Bounding the vertical ionization energy

Example 1: TiOCl₃²⁻ (doublet), in the valence orbitals of 6-31G

TiOCl₃²⁻, tetrahedral at the metal. Its nuclei are fixed at these points, in Å:
Ti 0 0.329 0
O 0 1.989 0
Cl3 −1.108 −0.454 −1.919
Cl4 2.216 −0.454 0
Cl5 −1.108 −0.454 1.919
We keep 33 electrons in 22 localized ROHF/6-31G valence orbitals of the doublet, freeze 50 core electrons and leave out everything beyond the span of the intrinsic atomic orbitals (built on a minimal ANO-RCC basis, with no 4p shell on Ti). Filled in Hartree–Fock: 1 = σ(Ti–O), 2 = π(Ti–O), 3 = πz(Ti–O), 4 = sp(O), 5 = s(Cl3), 6 = p(Cl3), 7 = p′(Cl3), 8 = p′′(Cl3), 9 = s(Cl4), 10 = p(Cl4), 11 = pz(Cl4), 12 = p′(Cl4), 13 = s(Cl5), 14 = p(Cl5), 15 = p′(Cl5), 16 = p′′(Cl5). Half filled: 17 = d(Ti). Empty: 18 = s(Ti), 19 = dxz(Ti), 20 = σ*(Ti–O), 21 = π*(Ti–O), 22 = πz*(Ti–O).

H is the Hamiltonian in these orbitals, defined by its integrals rounded to doubles, and E(33) is its lowest doublet energy with 33 electrons and E(32) its lowest singlet energy with 32, in this finite basis and not the continuum. Energies are in millihartree, measured from the Hartree–Fock energy, rounded to −2301.84063 hartree. Hartree–Fock means the solution that our iterations reach, which need not be the lowest. Bounds are proved, rounding errors included, and other numbers are only computed. The bounds on each energy are rounded outwards, and their sums and differences come from the printed numbers. A solve can stop short of its optimum, usually by under 0.1 millihartree, so two solves of the same program can differ slightly. We want D = E(32) − E(33), and take the singlet for E(32) because small trial states put it below the triplet.

On the diagonal of the Fock matrix, the highest occupied orbitals are d(Ti)↑ at −63, π(Ti–O)↓ at −76 and πz(Ti–O)↓ at −76, and the lowest empty ones are s(Ti)↑ at 533, s(Ti)↓ at 540 and dxz(Ti)↑ at 556. For E(32), the part of Hartree–Fock below is played by a low determinant that we get from it by removing 17↑.

A lower bound L comes from a semidefinite program that writes H − L as a sum of squares, plus terms that vanish at this electron number and spin. The P, Q and G conditions supply the squares O†O in which O is a sum of terms a_p a_q (P), of terms a†_p a†_q (Q), or of terms a†_p a_q and a constant (G). The T2′ condition supplies (C + u)†(C + u) + (C + v)(C + v)†, whose three-body parts cancel. Here C is a sum of cubic terms a†_p a_q a_r, and u and v are sums of single annihilators. For a singlet we use the doublet part of T2′, in which C has spin ½, and otherwise its terms that change S_z by ½, in the state with S_z = S. The dual program minimizes the energy over one- and two-electron density matrices that give the vanishing terms a zero mean and no allowed square a negative one. No real state need have these relaxed density matrices. A square's mean is a quadratic form in its coefficients, so each condition says that this form's matrix has no negative eigenvalue. To write it, we normal-order the terms with respect to Hartree–Fock, and count distinct products of spin-orbital operators as orthonormal.

Upper bounds come from selected-CI trial states. For each energy we try two or more choices of orbitals and starting point, suggested by a rough solve with T2′ in full, and keep the most promising.

Errors don't cancel when we bound each energy separately: a lower bound on D needs lower bounds on the energies that it adds and upper bounds on those that it subtracts. We first compute a series of bounds on each energy, from cheap to costly. To see which of them matter for D, we then start from the cheapest and bring in the others one at a time. Each step goes where the slack is, as judged from the bounds already in use. We estimate each energy as its trial state's plus the second-order perturbation correction, and a bound's slack as its distance from that estimate. If a lower bound passes the estimate, we measure the slack from that bound instead. Where a second-order correction has too many terms to sum, we estimate it from a random sample of them. Until the sign of D is proved, we aim to prove the sign of its present estimate. A lower bound is raised by allowing T2′ on more index triples pqr, with any u and v. Occupied means filled or half filled in Hartree–Fock. We give the lowest eigenvalue of that T2′ matrix at the previous lower bound's relaxed density matrices, in thousandths. A negative eigenvalue is a violation, and any above −0.05 is shown as 0.

We start with the smallest trial states, and the lower bounds from P, Q and G alone:
energy | determinants | in | upper bound | correction | estimate | lower bound
E(33) | 999 | localized orbitals | −69.83 | −18.23 | −88.06 | −93.71
E(32) | 1,000 | localized orbitals | −166.15 | −25.91 | −192.06 | −206.93
So D ≥ −206.93 + 69.83 = −137.10 and D ≤ −166.15 + 93.71 = −72.44, and we estimate D ≈ −104.00.

That already proves that removing an electron lowers the energy. We go on to narrow the interval.

Step 1. The slack that we can reduce is 5.65 below E(33), 18.23 above E(33), 14.87 below E(32) and 25.91 above E(32).
We take the next trial state for E(32), of about 20,000 determinants. Then E(32) ≤ −188.79, which gains 22.64, and the correction of −3.58 makes the estimate −192.37.
So D ≤ −188.79 + 93.71 = −95.08.

Step 2. The slack that we can reduce is 5.65 below E(33), 18.23 above E(33), 14.56 below E(32) and 3.58 above E(32).
We take the next trial state for E(33), of about 20,000 determinants. Then E(33) ≤ −84.71, which gains 14.88, and the correction of −0.64 makes the estimate −85.35.
So D ≥ −206.93 + 84.71 = −122.22.

Step 3. The slack that we can reduce is 8.36 below E(33), 0.64 above E(33), 14.56 below E(32) and 3.58 above E(32).
We take the next lower bound on E(32), which allows T2′ on the 5632 triples with q and r occupied, where the lowest eigenvalue is −4.2. Then E(32) ≥ −202.73, which gains 4.20.
So D ≥ −202.73 + 84.71 = −118.02.

Step 4. The slack that we can reduce is 8.36 below E(33), 0.64 above E(33), 10.36 below E(32) and 3.58 above E(32).
We take the next lower bound on E(32), which allows T2′ on all 10648 triples, where the lowest eigenvalue is −8.8. Then E(32) ≥ −194.52, which gains 8.21.
So D ≥ −194.52 + 84.71 = −109.81.

Step 5. The slack that we can reduce is 8.36 below E(33), 0.64 above E(33) and 3.58 above E(32).
We take the next lower bound on E(33), which allows T2′ on the 6358 triples with q and r occupied, where the lowest eigenvalue is −2.8. Then E(33) ≥ −92.27, which gains 1.44.
So D ≤ −188.79 + 92.27 = −96.52.

Step 6. The slack that we can reduce is 6.92 below E(33), 0.64 above E(33) and 3.58 above E(32).
We take the next lower bound on E(33), which allows T2′ on all 10648 triples, where the lowest eigenvalue is −19.9. Then E(33) ≥ −86.00, which gains 6.27.
So D ≤ −188.79 + 86.00 = −102.79.

Step 7. The slack that we can reduce is 0.64 above E(33) and 3.58 above E(32).
We take the next trial state for E(32), of about 200,000 determinants. Then E(32) ≤ −192.00, which gains 3.21, and the correction of −0.47 makes the estimate −192.47.
So D ≤ −192.00 + 86.00 = −106.00.

Step 8. The slack that we can reduce is 0.64 above E(33) and 0.47 above E(32).
We take the next trial state for E(33), of about 200,000 determinants. Then E(33) ≤ −85.24, which gains 0.53, and the correction of −0.11 makes the estimate −85.35.
So D ≥ −194.52 + 85.24 = −109.28.

Step 9. The slack that we can reduce is 0.11 above E(33) and 0.47 above E(32).
We take the next trial state for E(32), of about 1 million determinants. Then E(32) ≤ −192.40, which gains 0.40, and the correction of −0.12 makes the estimate −192.52.
So D ≤ −192.40 + 86.00 = −106.40.

Step 10. The slack that we can reduce is 0.11 above E(33) and 0.12 above E(32).
We take the next trial state for E(32), of about 1.5 million determinants. Then E(32) ≤ −192.45, which gains 0.05, and the correction of −0.07 makes the estimate −192.52.
So D ≤ −192.45 + 86.00 = −106.45.

Step 11. The slack that we can reduce is 0.11 above E(33).
We take the next trial state for E(33), of about 1.5 million determinants. Then E(33) ≤ −85.35, which gains 0.11, and the correction of −0.01 makes the estimate −85.36.
So D ≥ −194.52 + 85.35 = −109.17.

In the end −109.17 ≤ D ≤ −106.45, which is about −2.97 to −2.90 eV. The estimated slack that remains is 2.64 in the lower bounds and 0.08 in the upper bounds.

From the best trial state for E(33) to that for E(32), the occupations that change most are d(Ti) by −0.92.

Example 2: propiolic acid, in the valence orbitals of 6-31G

The definitions and methods carry over from above, with every symbol now referring to this example.

Propiolic acid (C₃H₂O₂, SMILES C#CC(=O)O, with its heavy atoms numbered from the left). Its nuclei are fixed at these points, in Å:
C1 −0.047 −2.162 0
C2 −0.001 −0.964 0
C3 0.118 0.473 0
O4 1.162 1.069 0
O5 −1.08 1.068 0
H6 −0.1 −3.212 0
H7 −0.975 2.032 0
We keep 26 electrons in 22 localized RHF/6-31G valence orbitals, freeze 10 core electrons and leave out everything beyond the span of the intrinsic atomic orbitals (built on a minimal ANO-RCC basis). Filled in Hartree–Fock: 1 = σ(C1–C2), 2 = πz(C1–C2), 3 = π(C1–C2), 4 = σ(C1–H6), 5 = σ(C2–C3), 6 = σ(C3–O4), 7 = πz(C3–O4), 8 = σ(C3–O5), 9 = sp(O4), 10 = p(O4), 11 = sp(O5), 12 = pz(O5), 13 = σ(O5–H7). Empty: 14 = σ*(C1–C2), 15 = πz*(C1–C2), 16 = π*(C1–C2), 17 = σ*(C1–H6), 18 = σ*(C2–C3), 19 = σ*(C3–O4), 20 = πz*(C3–O4), 21 = σ*(C3–O5), 22 = σ*(O5–H7).

H is the Hamiltonian in these orbitals, defined by its integrals rounded to doubles, and E(26) is its lowest singlet energy with 26 electrons and E(25) its lowest doublet energy with 25, in this finite basis and not the continuum. Energies are in millihartree, measured from the Hartree–Fock energy, rounded to −264.30899 hartree. We want D = E(25) − E(26).

On the diagonal of the Fock matrix, the highest occupied orbitals are π(C1–C2) at −445, πz(C1–C2) at −457 and p(O4) at −533, and the lowest empty ones are πz*(C3–O4) at 226, πz*(C1–C2) at 279 and π*(C1–C2) at 293. For E(25), the part of Hartree–Fock below is played by a low determinant that we get from it by removing 3↓.

We start with the smallest trial states, and the lower bounds from P, Q and G alone:
energy | determinants | in | upper bound | correction | estimate | lower bound
E(26) | 3,000 | localized orbitals | −278.62 | −17.66 | −296.28 | −382.09
E(25) | 2,000 | localized orbitals | 171.64 | −54.87 | 116.77 | −24.13
So D ≥ −24.13 + 278.62 = 254.49 and D ≤ 171.64 + 382.09 = 553.73, and we estimate D ≈ 413.05.

That already proves that removing an electron to leave a doublet costs energy. We go on to narrow the interval.

Step 1. The slack that we can reduce is 85.81 below E(26), 17.66 above E(26), 140.90 below E(25) and 54.87 above E(25).
We take the next lower bound on E(25), which allows T2′ on the 6760 triples with at least two indices occupied, where the lowest eigenvalue is −63.1. Then E(25) ≥ 55.35, which gains 79.48.
So D ≥ 55.35 + 278.62 = 333.97.

Step 2. The slack that we can reduce is 85.81 below E(26), 17.66 above E(26), 61.42 below E(25) and 54.87 above E(25).
We take the next lower bound on E(26), which allows T2′ on the 6760 triples with at least two indices occupied, where the lowest eigenvalue is −28.1. Then E(26) ≥ −325.70, which gains 56.39.
So D ≤ 171.64 + 325.70 = 497.34.

Step 3. The slack that we can reduce is 29.42 below E(26), 17.66 above E(26), 61.42 below E(25) and 54.87 above E(25).
We take the next lower bound on E(25), which allows T2′ on the 8866 triples with q or r occupied, where the lowest eigenvalue is −12.9. Then E(25) ≥ 75.04, which gains 19.69.
So D ≥ 75.04 + 278.62 = 353.66.

Step 4. The slack that we can reduce is 29.42 below E(26), 17.66 above E(26), 41.73 below E(25) and 54.87 above E(25).
We take the next trial state for E(25), of about 20,000 determinants. Then E(25) ≤ 121.64, which gains 50.00, and the correction of −18.39 makes the estimate 103.25.
So D ≤ 121.64 + 325.70 = 447.34.

Step 5. The slack that we can reduce is 29.42 below E(26), 17.66 above E(26), 28.21 below E(25) and 18.39 above E(25).
We take the next lower bound on E(26), which allows T2′ on the 8866 triples with q or r occupied, where the lowest eigenvalue is −8.2. Then E(26) ≥ −312.24, which gains 13.46.
So D ≤ 121.64 + 312.24 = 433.88.

Step 6. The slack that we can reduce is 15.96 below E(26), 17.66 above E(26), 28.21 below E(25) and 18.39 above E(25).
We take the next lower bound on E(25), which allows T2′ on all 10648 triples, where the lowest eigenvalue is −4.1. Then E(25) ≥ 86.98, which gains 11.94.
So D ≥ 86.98 + 278.62 = 365.60.

Step 7. The slack that we can reduce is 15.96 below E(26), 17.66 above E(26) and 18.39 above E(25).
We take the next trial state for E(25), of about 400,000 determinants. Then E(25) ≤ 103.96, which gains 17.68, and the correction of −3.93 makes the estimate 100.03.
So D ≤ 103.96 + 312.24 = 416.20.

Step 8. The slack that we can reduce is 15.96 below E(26), 17.66 above E(26) and 3.93 above E(25).
We take the next trial state for E(26), of about 60,000 determinants. Then E(26) ≤ −295.90, which gains 17.28, and the correction of −4.46 makes the estimate −300.36.
So D ≥ 86.98 + 295.90 = 382.88.

Step 9. The slack that we can reduce is 11.88 below E(26), 4.46 above E(26) and 3.93 above E(25).
We take the next lower bound on E(26), which allows T2′ on all 10648 triples, where the lowest eigenvalue is −2.6. Then E(26) ≥ −304.66, which gains 7.58.
So D ≤ 103.96 + 304.66 = 408.62.

Step 10. The slack that we can reduce is 4.46 above E(26) and 3.93 above E(25).
We take the next trial state for E(26), of about 600,000 determinants. Then E(26) ≤ −299.91, which gains 4.01, and the correction of −1.19 makes the estimate −301.10.
So D ≥ 86.98 + 299.91 = 386.89.

Step 11. The slack that we can reduce is 1.19 above E(26) and 3.93 above E(25).
We take the next trial state for E(25), of about 2.6 million determinants. Then E(25) ≤ 100.80, which gains 3.16, and the correction of −1.00 makes the estimate 99.80.
So D ≤ 100.80 + 304.66 = 405.46.

Step 12. The slack that we can reduce is 1.19 above E(26).
We take the next trial state for E(26), of about 2.8 million determinants. Then E(26) ≤ −300.82, which gains 0.91, and the correction of −0.42 makes the estimate −301.24.
So D ≥ 86.98 + 300.82 = 387.80.

In the end 387.80 ≤ D ≤ 405.46, which is about 10.55 to 11.03 eV. The estimated slack that remains is 16.24 in the lower bounds and 1.42 in the upper bounds.

From the best trial state for E(26) to that for E(25), the occupations that change most are p(O4) by −0.71 and π(C1–C2) by −0.19.

Example 3: hydrogen sulfide, in def2-SVP

The definitions and methods carry over from above, with every symbol now referring to this example.

Hydrogen sulfide (H₂S, SMILES S). Its nuclei are fixed at these points, in Å:
S 0 0 0.102
H2 0 −0.957 −0.817
H3 0 0.957 −0.817
We keep 8 electrons in 23 localized RHF/def2-SVP orbitals, and freeze 10 core electrons. Filled in Hartree–Fock: 1 = sp(S), 2 = px(S), 3 = σ(S–H2), 4 = σ(S–H3). Empty: 5 = σ*(S–H2), 6 = σ*(S–H3). Outer (empty, and beyond the valence shells): 7–15 = s, px, py, pz, dxy, dyz, dz², dxz, dx²−y² on S; 16–19 = s, px, py, pz on H2; 20–23 = s, px, py, pz on H3.

H is the Hamiltonian in these orbitals, defined by its integrals rounded to doubles, and E(8) is its lowest singlet energy with 8 electrons and E(7) its lowest doublet energy with 7, in this finite basis and not the continuum. Energies are in millihartree, measured from the Hartree–Fock energy, rounded to −398.56701 hartree. We want D = E(7) − E(8).

On the diagonal of the Fock matrix, the highest occupied orbitals are px(S) at −379, sp(S) at −657 and σ(S–H2) at −700, and the lowest empty ones are σ*(S–H2) at 381, σ*(S–H3) at 381 and outer s(H2) at 525. For E(7), the part of Hartree–Fock below is played by a low determinant that we get from it by removing 2↓.

Occupied means filled or half filled in Hartree–Fock, and outer orbitals are the empty ones beyond the valence shells.

We start with the smallest trial states, and the lower bounds from P, Q and G alone:
energy | determinants | in | upper bound | correction | estimate | lower bound
E(8) | 2,000 | natural orbitals | −159.62 | −9.56 | −169.18 | −207.55
E(7) | 2,000 | natural orbitals | 201.90 | −6.90 | 195.00 | 165.88
So D ≥ 165.88 + 159.62 = 325.50 and D ≤ 201.90 + 207.55 = 409.45, and we estimate D ≈ 364.18.

That already proves that removing an electron to leave a doublet costs energy. We go on to narrow the interval.

Step 1. The slack that we can reduce is 38.37 below E(8), 9.56 above E(8), 29.12 below E(7) and 6.90 above E(7).
We take the next lower bound on E(8), which allows T2′ on the 368 triples with q and r occupied, where the lowest eigenvalue is −7.0. Then E(8) ≥ −192.62, which gains 14.93.
So D ≤ 201.90 + 192.62 = 394.52.

Step 2. The slack that we can reduce is 23.44 below E(8), 9.56 above E(8), 29.12 below E(7) and 6.90 above E(7).
We take the next lower bound on E(7), which allows T2′ on the 368 triples with q and r occupied, where the lowest eigenvalue is −6.2. Then E(7) ≥ 177.21, which gains 11.33.
So D ≥ 177.21 + 159.62 = 336.83.

Step 3. The slack that we can reduce is 23.44 below E(8), 9.56 above E(8), 17.79 below E(7) and 6.90 above E(7).
We take the next lower bound on E(8), which allows T2′ on the 2052 triples with at most one outer index, where the lowest eigenvalue is −7.6. Then E(8) ≥ −181.17, which gains 11.45.
So D ≤ 201.90 + 181.17 = 383.07.

Step 4. The slack that we can reduce is 11.99 below E(8), 9.56 above E(8), 17.79 below E(7) and 6.90 above E(7).
We take the next lower bound on E(7), which allows T2′ on the 2052 triples with at most one outer index, where the lowest eigenvalue is −9.9. Then E(7) ≥ 187.00, which gains 9.79.
So D ≥ 187.00 + 159.62 = 346.62.

Step 5. The slack that we can reduce is 11.99 below E(8), 9.56 above E(8), 8.00 below E(7) and 6.90 above E(7).
We take the next lower bound on E(8), which allows T2′ on all 12167 triples, where the lowest eigenvalue is −6.4. Then E(8) ≥ −169.61, which gains 11.56.
So D ≤ 201.90 + 169.61 = 371.51.

Step 6. The slack that we can reduce is 9.56 above E(8), 8.00 below E(7) and 6.90 above E(7).
We take the next trial state for E(8), of about 10,000 determinants. Then E(8) ≤ −164.70, which gains 5.08, and the correction of −4.27 makes the estimate −168.97.
So D ≥ 187.00 + 164.70 = 351.70.

Step 7. The slack that we can reduce is 4.27 above E(8), 8.00 below E(7) and 6.90 above E(7).
We take the next lower bound on E(7), which allows T2′ on all 12167 triples, where the lowest eigenvalue is −4.9. Then E(7) ≥ 194.46, which gains 7.46.
So D ≥ 194.46 + 164.70 = 359.16.

Step 8. The slack that we can reduce is 4.27 above E(8) and 6.90 above E(7).
We take the next trial state for E(7), of about 40,000 determinants. Then E(7) ≤ 195.74, which gains 6.16, and the correction of −0.61 makes the estimate 195.13.
So D ≤ 195.74 + 169.61 = 365.35.

Step 9. The slack that we can reduce is 4.27 above E(8) and 0.61 above E(7).
We take the next trial state for E(8), of about 200,000 determinants. Then E(8) ≤ −168.45, which gains 3.75, and the correction of −0.25 makes the estimate −168.70.
So D ≥ 194.46 + 168.45 = 362.91.

Step 10. The slack that we can reduce is 0.25 above E(8) and 0.61 above E(7).
We take the next trial state for E(7), of about 790,000 determinants. Then E(7) ≤ 195.15, which gains 0.59, and the correction of 0.00 makes the estimate 195.15.
So D ≤ 195.15 + 169.61 = 364.76.

Step 11. The slack that we can reduce is 0.25 above E(8).
We take the next trial state for E(8), of about 1.7 million determinants. Then E(8) ≤ −168.68, which gains 0.23, and the correction of −0.01 makes the estimate −168.69.
So D ≥ 194.46 + 168.68 = 363.14.

In the end 363.14 ≤ D ≤ 364.76, which is about 9.88 to 9.93 eV. The estimated slack that remains is 1.61 in the lower bounds and 0.01 in the upper bounds.

From the best trial state for E(8) to that for E(7), the occupations that change most are px(S) by −0.97.

Example 4: ZnH₄²⁻ (singlet), in 6-31G*

The definitions and methods carry over from above, with every symbol now referring to this example.

ZnH₄²⁻, square planar at the metal. Its nuclei are fixed at these points, in Å:
Zn 0 0 0
H2 1.58 0 0
H3 −1.58 0 0
H4 0 1.58 0
H5 0 −1.58 0
We keep 18 electrons in 33 localized RHF/6-31G* orbitals, and freeze 18 core electrons. Filled in Hartree–Fock: 1 = dyz(Zn), 2 = dxz(Zn), 3 = dx²−y²(Zn), 4 = dz²(Zn), 5 = dxy(Zn), 6 = σ(Zn–H2), 7 = σ(Zn–H3), 8 = σ(Zn–H4), 9 = σ(Zn–H5). Empty: 10 = pz(Zn), 11 = σ*(H2–Zn–H3), 12 = σ*(Zn–H4), 13 = σ*(Zn–H5). Outer (empty, and beyond the valence shells): 14–29 = s, px, py, pz, dxy, dyz, dz², dxz, dx²−y², f−3, f−2, f−1, f+0, f+1, f+2, f+3 on Zn; 30 = s on H2; 31 = s on H3; 32 = s on H4; 33 = s on H5.

H is the Hamiltonian in these orbitals, defined by its integrals rounded to doubles, and E(18) is its lowest singlet energy with 18 electrons and E(17) its lowest doublet energy with 17, in this finite basis and not the continuum. Energies are in millihartree, measured from the Hartree–Fock energy, rounded to −1779.36764 hartree. We want D = E(17) − E(18).

On the diagonal of the Fock matrix, the highest occupied orbitals are σ(Zn–H2) at 51, σ(Zn–H3) at 51 and σ(Zn–H4) at 51, and the lowest empty ones are pz(Zn) at 498, outer s(Zn) at 555 and outer pz(Zn) at 665. For E(17), the part of Hartree–Fock below is played by a low determinant that we get from it by removing 8↓.

Occupied means filled or half filled in Hartree–Fock, and outer orbitals are the empty ones beyond the valence shells.

We start with the smallest trial states, and the lower bounds from P, Q and G alone:
energy | determinants | in | upper bound | correction | estimate | lower bound
E(18) | 997 | natural orbitals | −183.45 | −144.21 | −327.66 | −393.48
E(17) | 1,000 | natural orbitals | −466.97 | −66.59 | −533.56 | −600.77
So D ≥ −600.77 + 183.45 = −417.32 and D ≤ −466.97 + 393.48 = −73.49, and we estimate D ≈ −205.90.

That already proves that removing an electron lowers the energy. We go on to narrow the interval.

Step 1. The slack that we can reduce is 65.82 below E(18), 144.21 above E(18), 67.21 below E(17) and 66.59 above E(17).
We take the next trial state for E(18), of about 20,000 determinants. Then E(18) ≤ −276.64, which gains 93.19, and the correction of −32.97 makes the estimate −309.61.
So D ≥ −600.77 + 276.64 = −324.13.

Step 2. The slack that we can reduce is 83.87 below E(18), 32.97 above E(18), 67.21 below E(17) and 66.59 above E(17).
We take the next lower bound on E(18), which allows T2′ on the 2673 triples with q and r occupied, where the lowest eigenvalue is −16.2. Then E(18) ≥ −366.37, which gains 27.11.
So D ≤ −466.97 + 366.37 = −100.60.

Step 3. The slack that we can reduce is 56.76 below E(18), 32.97 above E(18), 67.21 below E(17) and 66.59 above E(17).
We take the next lower bound on E(17), which allows T2′ on the 2673 triples with q and r occupied, where the lowest eigenvalue is −21.4. Then E(17) ≥ −568.83, which gains 31.94.
So D ≥ −568.83 + 276.64 = −292.19.

Step 4. The slack that we can reduce is 56.76 below E(18), 32.97 above E(18), 35.27 below E(17) and 66.59 above E(17).
We take the next trial state for E(17), of about 5,000 determinants. Then E(17) ≤ −501.84, which gains 34.87, and the correction of −36.83 makes the estimate −538.67.
So D ≤ −501.84 + 366.37 = −135.47.

Step 5. The slack that we can reduce is 56.76 below E(18), 32.97 above E(18), 30.16 below E(17) and 36.83 above E(17).
We take the next lower bound on E(18), which allows T2′ on the 12337 triples with at most one outer index, where the lowest eigenvalue is −25.5. Then E(18) ≥ −334.84, which gains 31.53.
So D ≤ −501.84 + 334.84 = −167.00.

Step 6. The slack that we can reduce is 25.23 below E(18), 32.97 above E(18), 30.16 below E(17) and 36.83 above E(17).
We take the next trial state for E(17), of about 25,000 determinants. Then E(17) ≤ −518.11, which gains 16.27, and the correction of −18.45 makes the estimate −536.56.
So D ≤ −518.11 + 334.84 = −183.27.

Step 7. The slack that we can reduce is 25.23 below E(18), 32.97 above E(18), 32.27 below E(17) and 18.45 above E(17).
We take the next trial state for E(18), of about 200,000 determinants. Then E(18) ≤ −296.76, which gains 20.12, and the correction of −13.06 makes the estimate −309.82.
So D ≥ −568.83 + 296.76 = −272.07.

Step 8. The slack that we can reduce is 25.02 below E(18), 13.06 above E(18), 32.27 below E(17) and 18.45 above E(17).
We take the next lower bound on E(17), which allows T2′ on the 12337 triples with at most one outer index, where the lowest eigenvalue is −24.0. Then E(17) ≥ −550.71, which gains 18.12.
So D ≥ −550.71 + 296.76 = −253.95.

Step 9. The slack that we can reduce is 25.02 below E(18), 13.06 above E(18), 14.15 below E(17) and 18.45 above E(17).
We take the next lower bound on E(18), which allows T2′ on all 35937 triples, where the lowest eigenvalue is −10.5. Then E(18) ≥ −313.51, which gains 21.33.
So D ≤ −518.11 + 313.51 = −204.60.

Step 10. The slack that we can reduce is 13.06 above E(18), 14.15 below E(17) and 18.45 above E(17).
We take the next trial state for E(17), of about 120,000 determinants. Then E(17) ≤ −526.13, which gains 8.02, and the correction of −8.77 makes the estimate −534.90.
So D ≤ −526.13 + 313.51 = −212.62.

Step 11. The slack that we can reduce is 13.06 above E(18), 15.81 below E(17) and 8.77 above E(17).
We take the next lower bound on E(17), which allows T2′ on all 35937 triples, where the lowest eigenvalue is −5.0. Then E(17) ≥ −536.36, which gains 14.35.
So D ≥ −536.36 + 296.76 = −239.60.

Step 12. The slack that we can reduce is 13.06 above E(18) and 8.77 above E(17).
We take the next trial state for E(18), of about 990,000 determinants. Then E(18) ≤ −303.25, which gains 6.49, and the correction of −7.92 makes the estimate −311.17.
So D ≥ −536.36 + 303.25 = −233.11.

Step 13. The slack that we can reduce is 7.92 above E(18) and 8.77 above E(17).
We take the next trial state for E(17), of about 2.5 million determinants. Then E(17) ≤ −532.56, which gains 6.43, and the correction of −1.89 makes the estimate −534.45.
So D ≤ −532.56 + 313.51 = −219.05.

Step 14. The slack that we can reduce is 7.92 above E(18).
We take the next trial state for E(18), of about 3 million determinants. Then E(18) ≤ −306.03, which gains 2.78, and the correction of −4.59 makes the estimate −310.62.
So D ≥ −536.36 + 306.03 = −230.33.

In the end −230.33 ≤ D ≤ −219.05, which is about −6.27 to −5.96 eV. The estimated slack that remains is 4.80 in the lower bounds and 6.48 in the upper bounds.

From the best trial state for E(18) to that for E(17), the occupations that change most are pz(Zn) by −0.86 and outer pz(Zn) by −0.14.